Temple and Schur bounds for Fe₄ as a sulfide-bridged chain

Sites 1, 4 are Fe³⁺ (s = 5/2); sites 2, 3 are Fe²⁺ (s = 2). H = Σ J Sᵢ·Sⱼ over 3 bonds (model values, cm⁻¹):
J = 250 on 3–4
J = 200 on 1–2
J = 100 on 2–3
Bound E(S), the lowest energy of total spin S, and find the ground state's spin.

Bounds are rounded outwards (lower ones down, upper ones up), and the squared elements w and the terms of Schur's sum are rounded up. Errors and differences come from the printed numbers.

With S(…) summing spins, H is H₀ = 200 S₁·S₂ + 250 S₃·S₄ plus V = 100 S₂·S₃. If S(1,2) and S(3,4) have spins a and b, H₀ has Kambe's levels ε = 100 a(a+1) + 125 b(b+1) − 3318.75. Also 100 S₂·S₃ ≥ −100×2×(2 + 1) = −600.

By Weyl, a sector's nth level is at least its nth ε − 600; ρ is this bound for n = 2. Its first Kambe state has ⟨H⟩ = η ≥ E, where each bond of V adds J × projection factors × the dot product of the groups it joins. V's squared elements w to other states follow from 6j symbols, and only nonzero ones are listed. Temple gives E ≥ η − Σw/(ρ − η) if η < ρ. The Schur complement gives E ≥ L if L < ρ and Σ w/(ε − 600 − L) ≤ η − L.

S = 0, 5 multiplets: (a, b) = (1/2, 1/2) at ε = −3150, (3/2, 3/2) at −2475, (5/2, 5/2) at −1350, (7/2, 7/2) at 225, …
  η = −3150 + 100×(−4/3)×(−4/3)×(−3/4) = −9850/3, between −3283.4 and −3283.3, and ρ = −3075.
  To (3/2, 3/2) at −2475: w = 100²×98/9 < 108889
  Temple: E ≥ −3283.4 − 108889/208.3 ≥ −3807, worse than Weyl's −3750.
  Schur: L = −3526 works, as 108889/451 ≤ 241.5 ≤ 242.6.

S = 1, 13 multiplets: (a, b) = (1/2, 1/2) at ε = −3150, (3/2, 1/2) at −2850, (1/2, 3/2) at −2775, (3/2, 3/2) at −2475, …
  η = −3150 + 100×(−4/3)×(−4/3)×(1/4) = −27950/9, between −3105.6 and −3105.5, and ρ = −3450.
  To (3/2, 1/2) at −2850: w = 100²×224/81 < 27655
  To (1/2, 3/2) at −2775: w = 100²×224/81 < 27655
  To (3/2, 3/2) at −2475: w = 100²×490/81 < 60494
  Temple fails, as η ≥ ρ.
  Schur: L = −3579 works, as 27655/129 + 27655/204 + 60494/504 ≤ 214.4 + 135.6 + 120.1 = 470.1 ≤ 473.4.

S = 2, 18 multiplets: (a, b) = (3/2, 1/2) at ε = −2850, (1/2, 3/2) at −2775, (3/2, 3/2) at −2475, (5/2, 1/2) at −2350, …
  η = −2850 + 100×(2/15)×(−4/3)×(3/4) = −8590/3, between −2863.4 and −2863.3, and ρ = −3375.
  To (1/2, 3/2) at −2775: w = 100²×49/9 < 54445
  To (3/2, 3/2) at −2475: w = 100²×28/225 < 1245
  To (5/2, 1/2) at −2350: w = 100²×64/25 = 25600
  To (5/2, 3/2) at −1975: w = 100²×98/25 = 39200
  Temple fails, as η ≥ ρ.
  Schur: L = −3480 works, as 54445/105 + 1245/405 + 25600/530 + 39200/905 ≤ 518.6 + 3.1 + 48.4 + 43.4 = 613.5 ≤ 616.6. Weyl's −3450 is better.

Diagonalization certifies −3406.966 ≤ E(0) ≤ −3406.965. Errors from that upper end, relative to η − E ≈ −3283.3 + 3406.965 = 123.665, with Schur and Ritz keeping the lowest Kambe states exactly:
  Weyl: ≥ −3750 (277%)
  Temple: ≥ −3807 (323%)
  1 state: ≥ −3526 (96.3%), ≤ −3283.3 (100%)
  2 states: ≥ −3408.8 (1.5%), ≤ −3401.6 (4.3%)
  3 states: ≥ −3406.971 (<0.01%), ≤ −3406.924 (0.033%)
Second-order perturbation theory, −3283.3 − 108889/675 ≈ −3445, is too low by 31% of η − E.

For other spins Weyl gives E(3) ≥ −3075 from (3/2, 3/2), E(4) ≥ −2575 from (5/2, 3/2), E(5) ≥ −1950 from (5/2, 5/2), and no less for the rest. That leaves S = 0, 1 and 2 open. With every sector diagonalized, E(0) ≤ −3406.965 and any other spin has E ≥ −3331.8, so 0 is lowest, by at least 75.165 cm⁻¹.